Ising model on the NbO net: how to share the energy among clusters

The infinite NbO net consists of the integer points (x, y, z) with one or two odd coordinates, with metric R² = x² + y² + z². Each site has a spin σ = ±1, and H = Σ J σᵢσⱼ − Σ h σᵢ, counting each pair once, with couplings labelled by symmetry class.

class | R² | example | pairs per site
1 | 1 | (1,0,0) to (1,1,0) | 2
3 | 3 | (1,1,0) to (0,0,1) | 4

Bound the ground-state energy per site, E₀, for (J₁, J₃, h) = (3, 1, 3), (5, −3, 4) and (−1, 1, 3).

With spatial averages M = ⟨σ⟩ and C = ⟨σᵢσⱼ⟩, the energy per site is E = 2J₁C₁ + 4J₃C₃ − hM. If a cluster's energy ε averages to E over its symmetry images, then E₀ ≥ min ε. Equal shares divide each coefficient by the number of such terms in the cluster. Optimized shares, from a linear program, move weight between terms that are congruent under the lattice's symmetries. Consistent marginals also allow differences of congruent products that are not in H, which average to zero too. Every bound is checked exactly on all states. The clusters need not be nested, and a site's letter also stands for its value.

sites | cluster | terms in M, C₁, C₃ | states up to symmetry
6 | a (1,0,0), b (0,1,0), c (1,1,0), d (0,0,1), e (1,0,1), f (0,1,1) | 6, 6, 3 | 13
9 | a (0,0,−1), b (1,0,−1), c (0,−1,0), d (1,−1,0), e (1,0,0), f (0,1,0), g (1,1,0), k (0,0,1), l (1,0,1) | 9, 8, 8 | 110
12 | a (0,1,0), b (1,1,0), c (2,1,0), d (0,0,1), e (1,0,1), f (2,0,1), g (0,2,1), k (1,2,1), l (2,2,1), m (0,1,2), o (1,1,2), p (2,1,2) | 12, 8, 16 | 378
14 | a (−1,0,−1), b (0,0,−1), c (1,0,−1), d (−1,−1,0), e (0,−1,0), f (1,−1,0), g (−1,0,0), k (1,0,0), l (−1,1,0), m (0,1,0), o (1,1,0), p (−1,0,1), r (0,0,1), s (1,0,1) | 14, 16, 16 | 1422

The 6-site cluster can be checked by hand. The table below lists its states up to symmetry, with their sums of the terms in M, C₁, C₃, and their energies.
For (3, 1, 3), equal shares for (M, C₁, C₃) are (−1/2, 1, 4/3), which gives ε₁ ≥ −10.
For (5, −3, 4), equal shares are (−2/3, 5/3, −4), which gives ε₂ ≥ −50/3.
For (−1, 1, 3), equal shares are (−1/2, −1/3, 4/3), which gives ε₃ ≥ −14/3.

abcdef | sums of its terms | 6ε₁ | 3ε₂ | 6ε₃
++++++ | 6, 6, 3 | 42 | −18 | −6
+++++− | 4, 2, 1 | 8 | −10 | −8
++++−− | 2, −2, −1 | −26 | −2 | −10
+++−+− | 2, 2, −1 | −2 | 18 | −18
+++−−− | 0, 2, −3 | −12 | 46 | −28
++−+−− | 0, −6, −3 | −60 | 6 | −12
++−−++ | 2, −2, 3 | 6 | −50 | 22
++−−+− | 0, −2, 1 | −4 | −22 | 12
++−−−− | −2, −2, −1 | −14 | 6 | 2
+−+−−− | −2, 2, −1 | 10 | 26 | −6
+−−−−+ | −2, −2, 3 | 18 | −42 | 34
+−−−−− | −4, 2, 1 | 32 | 6 | 16
−−−−−− | −6, 6, 3 | 78 | 6 | 30

For (3, 1, 3), take σ = −1 only where x + y + z ≡ 0 mod 2 (6-site cell). Its moments (M, C₁, C₃) are (0, −1, −1), so E₀ ≤ −10. The table gives a lowest state of each cluster under equal shares, and its lower bounds. Gaps, in brackets, are relative to the ordering energy (a uniformly random configuration’s energy minus this one’s), 10. Consistent marginals gain nothing over optimized shares on these clusters. An entry “same” repeats the bound to its left.

sites | lowest state | equal | optimized
6 | ++−+−− | −10 | same
9 | +−+−++−+− | −31/3 (3.3%) | −10
12 | +−++−++−++−+ | −11 (10%) | −10
14 | +−++−+−−+−++−+ | −73/7 (4.3%) | −10

So E₀ = −10. On 9 sites equal shares pick +−+−++−+−, which, averaged over the cluster's symmetries, gives ⟨a⟩ = 1 but ⟨b⟩ = −1, although these are congruent.

For (5, −3, 4), take σ = −1 only where x + y ≡ 0 mod 2 (3-site cell). Its moments are (1/3, −1/3, 1), so E₀ ≤ −50/3. Gaps, in brackets, are relative to the ordering energy, 50/3. Consistent marginals gain nothing over optimized shares on these clusters.

sites | lowest state | equal | optimized
6 | ++−−++ | −50/3 | same
9 | +−−++−++− | −157/9 (4.7%) | −50/3
12 | +−+−+−−+−+−+ | −22 (32%) | same
14 | +−+−+−++−+−+−+ | −123/7 (5.4%) | −50/3

So E₀ = −50/3. On 9 sites equal shares pick +−−++−++−, which gives ⟨be⟩ = 0 but ⟨ab⟩ = −1.

For (−1, 1, 3), take σ = −1 only where z ≡ 0 mod 2 (6-site cell). Its moments are (0, 1/3, −1), so E₀ ≤ −14/3. Gaps, in brackets, are relative to the ordering energy, 14/3. Consistent marginals gain nothing over optimized shares on these clusters.

sites | lowest state | equal | optimized
6 | +++−−− | −14/3 | same
9 | ++−−+−−++ | −16/3 (14%) | −14/3
12 | +++−−−−−−+++ | −6 (29%) | same
14 | +++−−−++−−−+++ | −38/7 (16%) | −14/3

So E₀ = −14/3.

The linear programs for the two largest clusters took 0.1 s on 12 sites and 0.9 s on 14 sites.